LiBe⁶⁺ at a bond length of 1.5: bounding the mean distance from the nucleus of charge 3 from both sides by a moment bootstrap

An electron moves around two fixed nuclei on the z axis: A, of charge 4, at z = −0.75, and B, of charge 3, at z = 0.75. Its distances are a from A and b from B. E is the ground-state energy. In atomic units, without the constant Coulomb energy between A and B,
  H = −∇²/2 + V, with V = −4/a − 3/b.
Take it as known from a trial state that E ≤ −10.02254. The trial state's other means are not bounds, however. The task is to bound the mean distance from the nucleus of charge 3 in the exact state, without a basis set.

Use the prolate spheroidal coordinates λ = 2(a + b)/3 and μ = 2(a − b)/3, and let p = λ² − μ², so that λ ≥ 1, −1 ≤ μ ≤ 1 and V = 4μ/(3p) − 28λ/(3p). The lowest state is unique and has no nodes, so it is a function of λ and μ. With Δ = ∇²,
  |∇λ|² = 16(λ² − 1)/(9p), |∇μ|² = 16(1 − μ²)/(9p), ∇λ·∇μ = 0, Δλ = 32λ/(9p), Δμ = −32μ/(9p).
The quantity to bound is the mean of O = 3λ/4 − 3μ/4. In the trial state, which comes from a large variational calculation, this mean is about 1.51 (computed).

Let ψ be the lowest state, ⟨X⟩ the mean of X with weight |ψ|², and g = ∇ ln ψ. For any function f, ⟨f(H − E)⟩ = 0, which after integrating by parts reads
  ⟨f|g|²/2 + f(V − E) − Δf/4⟩ = 0.
For any vector field Y, integrating by parts gives
  ⟨Y·g + div Y/2⟩ = 0,
where div(h∇v) = ∇h·∇v + hΔv. Here Y and ∇f must stay bounded near the charges, have no jumps, and grow at most like a power, so that no boundary term is left. The bootstrap keeps a few of these identities, forgets that they come from a wave function, and allows any probability distribution of the configuration and of g that satisfies them. The bound is the most extreme mean of any allowed distribution. An identity that this distribution already satisfies can't improve it alone. One that it violates may not either, if other distributions tie with it. To prove a bound, add the identities with multipliers, so that f and Y become sums. Completing the square in g gives
  ⟨f(V − E) − Δf/4 + div Y/2 − |Y|²/(2f)⟩ ≤ 0, provided that f ≥ 0.
As f ≥ 0, this stays true with E raised to −10.02254. Call the function in these brackets U. Then if O + U ≥ C everywhere, ⟨O⟩ ≥ C, and if O − U ≤ C everywhere, ⟨O⟩ ≤ C. “Proved” means that this was verified rigorously for all configurations by Bernstein subdivision. Proved bounds are rounded outwards. Limits are for ε → 0⁺, and a vanishing probability can still add to a mean that is large there. The distributions are rounded, so they meet even the kept identities only to within about 3% of their terms.

Each round scans a list of 26 simple identities for single additions, taking each f with its matching Y. It also looks for groups, by adding all the identities up to some degree and, if they gain, dropping the least useful in turn. It sets aside additions that gain too little, are numerically doubtful, or would bring more than 6 new identities or 14 in all. Of the rest it keeps the one with the largest estimate of ln(old gap/new gap)/(n + 1), even if another has a better bound. Here n is the number of identities added, and the gap is to the trial state's mean of O. Any other additions shown are picked afterwards, and only if their bounds are worse and don't nearly tie. The tests on the distributions also come afterwards, and play no part in the choice.

First the lower bound. Start with (1) and (2):
  (1) f = 1: ⟨|g|²⟩/2 + 4⟨μ/p⟩/3 − 28⟨λ/p⟩/3 − E = 0.
  (2) Y = ∇λ: ⟨∇λ·g⟩ + 16⟨λ/p⟩/9 = 0.
With f = 0.001 and Y = 0.009∇λ, ⟨O⟩ ≥ 0.04 is proved.

Round 1. Some of the candidate identities:
  (3) Y = μ∇μ: ⟨μ∇μ·g⟩ + 8⟨1/p⟩/9 − 8⟨μ²/p⟩/3 = 0.
  (4) f = μ: ⟨μ|g|²⟩/2 + 8⟨μ/p⟩/9 − 28⟨λμ/p⟩/3 + 4⟨μ²/p⟩/3 − E⟨μ⟩ = 0.
  (5) Y = μ∇λ: ⟨μ∇λ·g⟩ + 16⟨λμ/p⟩/9 = 0.
  (6) Y = λ∇μ: ⟨λ∇μ·g⟩ − 16⟨λμ/p⟩/9 = 0.
  (7) f = λ: ⟨λ|g|²⟩/2 − 8⟨λ/p⟩/9 − 28⟨λ²/p⟩/3 + 4⟨λμ/p⟩/3 − E⟨λ⟩ = 0.
  (8) Y = λ∇λ: ⟨λ∇λ·g⟩ + 8⟨λ²/p⟩/3 − 8⟨1/p⟩/9 = 0.
  (9) Y = ∇μ: ⟨∇μ·g⟩ − 16⟨μ/p⟩/9 = 0.
Adding identities to those kept so far would give (computed):
  (3) and (4): ⟨O⟩ ≥ 1.09
  (4) and (5): no gain (meaning under about 1% of what is left to gain)
  (6): ⟨O⟩ ≥ 0.08
  (7) and (8): ⟨O⟩ ≥ 0.07
  (9): ⟨O⟩ ≥ 0.08
Keep (3) and (4). Leaving one of them out would give, for example (computed):
  (3) alone: ⟨O⟩ ≥ 0.74
  (4) alone: no gain
With f = 0.34 + 0.05μ and Y = 1.03∇λ − 0.9μ∇μ, ⟨O⟩ ≥ 1.08 is proved.
The allowed distribution with the smallest ⟨O⟩ is about this one (computed), which no wave function has:
  probability 0.66 at λ = 1.165, μ = −0.85 (0.24 from A), with g = −3.46∇λ − 2.57∇μ
  probability 0.34 at λ = 1.17, μ = 0.82 (0.26 from B), with g = −2.7∇λ + 1.94∇μ

Round 2. Some of the candidate identities, tested on this distribution with E = −10.02254:
  (6) as above.
    Here the left side is −0.891 + 0.998 ≈ 0.107.
  (10) Y = μ²∇λ: ⟨μ²∇λ·g⟩ + 16⟨λμ²/p⟩/9 = 0.
    Here the left side is −2.23 + 2.24 ≈ 0.01.
  (9) as above.
    Here the left side is −0.767 + 0.860 ≈ 0.093.
  (5) as above.
    Here the left side is 1.23 − 1.00 ≈ 0.23.
  (11) f = μ²: ⟨μ²|g|²⟩/2 − 8⟨1/p⟩/9 + 8⟨μ²/p⟩/3 − 28⟨λμ²/p⟩/3 + 4⟨μ³/p⟩/3 − E⟨μ²⟩ = 0.
    Here the left side is 5.2 − 1.4 + 2.9 − 11.8 − 0.5 + 7.1 ≈ 1.5.
Adding identities to those kept so far would give (computed):
  (6): no gain
  (9): no gain
  (5): ⟨O⟩ ≥ 1.10
  (10) and (11): ⟨O⟩ ≥ 1.28
Keep (10) and (11). Leaving one of them out would give, for example (computed):
  (10) alone: no gain
  (11) alone: ⟨O⟩ ≥ 1.22
With f = 0.272 + 0.069μ + 0.15μ² and Y = (0.87 + 0.3μ²)∇λ − 0.86μ∇μ, ⟨O⟩ ≥ 1.27 is proved.
The allowed distribution with the smallest ⟨O⟩ is about this one (computed), which no wave function has:
  probability 0.71 at λ = 1.202, μ = −0.73 (0.35 from A), with g = −3.42∇λ − 2.08∇μ
  probability 0.17 at λ = 1.06, μ = 0.6 (0.35 from B), with g = −2.66∇λ + 1.4∇μ
  probability 0.12 at λ = 1.14, μ = −1 (on the axis, 0.11 from A), with g = −3.31∇λ − 2.44∇μ

Round 3. Some of the candidate identities, tested on this distribution with E = −10.02254:
  (9) as above.
    Here the left side is −0.99 + 1.49 ≈ 0.50.
  (7) as above.
    Here the left side is 7.8 − 1.4 − 17.7 − 1.3 + 11.7 ≈ −0.9.
  (6) as above.
    Here the left side is −1.24 + 1.77 ≈ 0.53.
  (8) as above.
    Here the left side is −3.47 + 5.05 − 1.25 ≈ 0.33.
  (12) Y = λμ∇μ: ⟨λμ∇μ·g⟩ + 8⟨λ/p⟩/9 − 8⟨λμ²/p⟩/3 = 0.
    Here the left side is 1.41 + 1.45 − 2.77 ≈ 0.09.
Adding identities to those kept so far would give (computed):
  (9): ⟨O⟩ ≥ 1.301
  (12): ⟨O⟩ ≥ 1.282
  (6), (7) and (8): ⟨O⟩ ≥ 1.349
Keep (6), (7) and (8). Leaving one of them out would give, for example (computed):
  (6) and (7) alone: ⟨O⟩ ≥ 1.300
  (7) and (8) alone: ⟨O⟩ ≥ 1.314
With f = 0.189 + 0.077λ + 0.05μ + 0.15μ² and Y = (0.53 + 0.36λ + 0.32μ²)∇λ + (0.06λ − 0.85μ)∇μ, ⟨O⟩ ≥ 1.343 is proved.
The allowed distribution with the smallest ⟨O⟩ is about this one (computed), which no wave function has:
  probability 0.75 at λ = 1.15, μ = −0.7 (0.34 from A), with g = −3.48∇λ − 2.1∇μ
  probability 0.14 at λ = 1.16, μ = −1 (on the axis, 0.12 from A), with g = −3.35∇λ − 2.43∇μ
  probability 0.051 at λ = 1.099, μ = 0.64 (0.34 from B), with g = −2.88∇λ + 1.3∇μ
  probability 0.047 at λ = 1.27, μ = 1 (on the axis, 0.20 from B), with g = −2.69∇λ + 1.59∇μ
  probability 0.012 at λ = 3.2, μ = −0.2 (2.3 from A), with g = −3.93∇λ − 0.84∇μ
  probability 0.035ε at λ = 1/ε + 1, μ = 0 (far away, in the midplane), with g = −4.68∇λ − 0.78∇μ

Round 4. Some of the candidate identities, tested on this distribution with E = −10.02254:
  (9) as above.
    Here the left side is −1.63 + 1.63 ≈ 0.00.
  (13) f = λ²: ⟨λ²|g|²⟩/2 + 8⟨1/p⟩/9 − 8⟨λ²/p⟩/3 − 28⟨λ³/p⟩/3 + 4⟨λ²μ/p⟩/3 − E⟨λ²⟩ = 0.
    Here the left side tends to +∞.
  (14) Y = μ²∇μ: ⟨μ²∇μ·g⟩ + 16⟨μ/p⟩/9 − 32⟨μ³/p⟩/9 = 0.
    Here the left side is −0.80 − 1.63 + 2.21 ≈ −0.22.
  (15) Y = λμ∇λ: ⟨λμ∇λ·g⟩ + 8⟨λ²μ/p⟩/3 − 8⟨μ/p⟩/9 = 0.
    Here the left side is 2.13 − 3.22 + 0.82 ≈ −0.27.
  (16) f = λμ: ⟨λμ|g|²⟩/2 + 4⟨λμ²/p⟩/3 − 28⟨λ²μ/p⟩/3 − E⟨λμ⟩ = 0.
    Here the left side is −5.2 + 1.5 + 11.3 − 6.8 ≈ 0.8.
  (5) as above.
    Here the left side is 1.84 − 1.87 ≈ −0.03.
Adding identities to those kept so far would give (computed):
  (9), (13) and (14): ⟨O⟩ ≥ 1.402
  (15): no gain
  (9): no gain
  (15) and (16): no gain
  (5): ⟨O⟩ ≥ 1.351
Keep (9), (13) and (14). Leaving one of them out would give, for example (computed):
  (9) and (13) alone: ⟨O⟩ ≥ 1.376
  (9) and (14) alone: ⟨O⟩ ≥ 1.370
With f = 0.71 − 0.18λ + 0.052μ + 0.02λ² + 0.11μ² and Y = (1.797 − 0.2λ + 0.27μ²)∇λ + (1 − 0.4λ − 1.43μ − 0.4μ²)∇μ, ⟨O⟩ ≥ 1.399 is proved.

Now the upper bound. Start with (1) and (2).
No bound is found with these alone, so the search first adds (3) and (7).
With f = 0.075λ − 0.02 and Y = 0.2∇λ − 0.27μ∇μ, ⟨O⟩ ≤ 1.75 is proved.
The allowed distribution with the largest ⟨O⟩ is about this one (computed), which no wave function has:
  probability 0.59 at λ = 1.116, μ = −0.86 (0.19 from A), with g = −3.14∇λ − 3.65∇μ
  probability 0.41 at λ = 1.65, μ = −1 (on the axis, 0.49 from A), with g = −1.93∇λ − 2.6∇μ
  probability 0.07ε at λ = 1/ε + 1, μ = 0 (far away, in the midplane), with g = 0

Round 1. Some of the candidate identities, tested on this distribution with E = −10.02254:
  (10) as above.
    Here the left side is −2.59 + 2.41 ≈ −0.18.
  (4) as above.
    Here the left side is −6.6 − 1.1 + 14.1 + 1.5 − 9.2 ≈ −1.3.
  (5) as above.
    Here the left side is 2.78 − 2.69 ≈ 0.09.
  (8) as above.
    Here the left side is −4.10 + 5.60 − 1.25 ≈ 0.25.
  (14) as above.
    Here the left side is −1.46 − 2.21 + 3.48 ≈ −0.19.
  (9) as above.
    Here the left side is −1.97 + 2.21 ≈ 0.24.
  (6) as above.
    Here the left side is −2.20 + 2.69 ≈ 0.49.
Adding identities to those kept so far would give (computed):
  (10): ⟨O⟩ ≤ 1.730
  (14): ⟨O⟩ ≤ 1.720
  (9): ⟨O⟩ ≤ 1.720
  (5): ⟨O⟩ ≤ 1.733
  (4), (5), (6) and (8): ⟨O⟩ ≤ 1.548
Keep (4), (5), (6) and (8). Leaving one of them out would give, for example (computed):
  (4), (5) and (8) alone: ⟨O⟩ ≤ 1.689
  (4), (5) and (6) alone: ⟨O⟩ ≤ 1.622
With f = 0.0795 + 0.2493λ − 0.322μ and Y = (0.435 + 0.7λ − 0.94μ)∇λ + (0.8λ − 0.994μ)∇μ, ⟨O⟩ ≤ 1.549 is proved.
The allowed distribution with the largest ⟨O⟩ is about this one (computed), which no wave function has:
  probability 0.615 at λ = 1.17, μ = −0.85 (0.24 from A), with g = −3.18∇λ − 2.76∇μ
  probability 0.36 at λ = 1.188, μ = −0.83 (0.27 from A), with g = −3.18∇λ − 2.76∇μ
  probability 0.018 at λ = 1.09, μ = 1 (on the axis, 0.068 from B), with g = −8.82∇λ + 4.17∇μ
  probability 0.007 at λ = 1, μ = 0.95 (between A and B, 0.038 from B), with g = −10.6∇λ + 6.3∇μ
  probability 0.095ε at λ = 1/ε + 1, μ = 1 (far away, on the axis, on the side of B), with g = −2.81∇λ − 3.21∇μ

Round 2. Some of the candidate identities, tested on this distribution with E = −10.02254:
  (10) as above.
    Here the left side is −2.51 + 2.46 ≈ −0.05.
  (9) as above.
    Here the left side is −1.98 + 1.88 ≈ −0.10.
  (11) as above.
    Here the left side is 7.0 − 1.4 + 3.2 − 12.9 − 0.9 + 7.2 ≈ 2.2.
  (14) as above.
    Here the left side is −1.39 − 1.88 + 2.53 ≈ −0.74.
Adding identities to those kept so far would give (computed):
  (10): ⟨O⟩ ≤ 1.547
  (9): no gain
  (10) and (11): ⟨O⟩ ≤ 1.529
  (14): ⟨O⟩ ≤ 1.528
Keep (14). With f = 0.0107 + 0.2113λ − 0.206μ and Y = (0.226 + 0.57λ − 0.57μ)∇λ + (0.6λ − 0.656μ − 0.05μ²)∇μ, ⟨O⟩ ≤ 1.5287 is proved.
The allowed distribution with the largest ⟨O⟩ is about this one (computed), which no wave function has:
  probability 0.736 at λ = 1.155, μ = −0.7 (0.34 from A), with g = −3.22∇λ − 2.83∇μ
  probability 0.26 at λ = 1.186, μ = −1 (on the axis, 0.14 from A), with g = −3.15∇λ − 2.82∇μ
  probability 0.004 at λ = 1.09, μ = 1 (on the axis, 0.068 from B), with g = −7.92∇λ + 1.5∇μ
  probability 0.1ε at λ = 1/ε + 1, μ = 0 (far away, in the midplane), with g = −2.7∇λ − 2.84∇μ

Round 3. Some of the candidate identities, tested on this distribution with E = −10.02254:
  (17) Y = λ²μ∇μ: ⟨λ²μ∇μ·g⟩ + 8⟨λ²/p⟩/9 − 8⟨λ²μ²/p⟩/3 = 0.
    Here the left side is 2.09 + 1.86 − 3.99 ≈ −0.04.
  (9) as above.
    Here the left side is −2.24 + 2.18 ≈ −0.06.
  (18) Y = μ³∇λ: ⟨μ³∇λ·g⟩ + 16⟨λμ³/p⟩/9 = 0.
    Here the left side is 1.97 − 1.92 ≈ 0.05.
  (16) as above.
    Here the left side is −7.2 + 1.7 + 15.8 − 9.0 ≈ 1.3.
  (15) as above.
    Here the left side is 3.01 − 4.50 + 1.09 ≈ −0.40.
  (19) f = μ³: ⟨μ³|g|²⟩/2 − 8⟨μ/p⟩/3 + 16⟨μ³/p⟩/3 − 28⟨λμ³/p⟩/3 + 4⟨μ⁴/p⟩/3 − E⟨μ³⟩ = 0.
    Here the left side is −4.1 + 3.3 − 4.9 + 10.1 + 1.2 − 5.1 ≈ 0.5.
Adding identities to those kept so far would give (computed):
  (17): ⟨O⟩ ≤ 1.5269
  (9): ⟨O⟩ ≤ 1.5256
  (15) and (16): ⟨O⟩ ≤ 1.5269
  (18) and (19): ⟨O⟩ ≤ 1.5215
Keep (18) and (19). Leaving one of them out would give, for example (computed):
  (18) alone: ⟨O⟩ ≤ 1.5272
  (19) alone: ⟨O⟩ ≤ 1.5240
With f = −0.0093 + 0.2229λ − 0.194μ + 0.016μ³ and Y = (0.1823 + 0.61λ − 0.52μ + 0.06μ³)∇λ + (0.6λ − 0.636μ − 0.1μ²)∇μ, ⟨O⟩ ≤ 1.522 is proved.
The allowed distribution with the largest ⟨O⟩ is about this one (computed), which no wave function has:
  probability 0.363 at λ = 1.22, μ = −0.9 (0.24 from A), with g = −3.17∇λ − 2.87∇μ
  probability 0.32 at λ = 1.124, μ = −0.5 (0.47 from A), with g = −3.33∇λ − 2.88∇μ
  probability 0.3 at λ = 1.19, μ = −0.91 (0.21 from A), with g = −3.18∇λ − 2.88∇μ
  probability 0.01 at λ = 1, μ = −0.97 (between A and B, 0.023 from A), with g = −3.21∇λ − 2.9∇μ
  probability 0.004 at λ = 1.3, μ = 1 (on the axis, 0.23 from B), with g = −5.03∇λ − 0.43∇μ
  probability 0.003 at λ = 31, μ = −1 (on the axis, 23 from A), with g = −2.76∇λ − 2.7∇μ

Round 4. Some of the candidate identities, tested on this distribution with E = −10.02254:
  (13) as above.
    Here the left side is 31.2 + 1.4 − 5.6 − 23.8 − 2.3 + 42.8 ≈ 43.7.
  (20) Y = λ²∇λ: ⟨λ²∇λ·g⟩ + 32⟨λ³/p⟩/9 − 16⟨λ/p⟩/9 = 0.
    Here the left side is −18.7 + 9.1 − 3.2 ≈ −12.8.
  (9) as above.
    Here the left side is −2.23 + 2.24 ≈ 0.01.
  (10) as above.
    Here the left side is −2.36 + 2.29 ≈ −0.07.
Adding identities to those kept so far would give (computed):
  (13) and (20): ⟨O⟩ ≤ 1.5198
  (9) and (13): ⟨O⟩ ≤ 1.5185
  (10): ⟨O⟩ ≤ 1.5210
Keep (9) and (13). Leaving one of them out would give, for example (computed):
  (13) alone: ⟨O⟩ ≤ 1.5198
  (9) alone: ⟨O⟩ ≤ 1.5208
With f = 0.15246 + 0.1695λ − 0.2834μ + 0.004λ² + 0.011μ³ and Y = (0.608 + 0.5λ − 0.79μ + 0.03μ³)∇λ + (0.35 + 0.5λ − 0.906μ − 0.07μ²)∇μ, ⟨O⟩ ≤ 1.5188 is proved.

Together, 1.399 ≤ ⟨O⟩ ≤ 1.5188.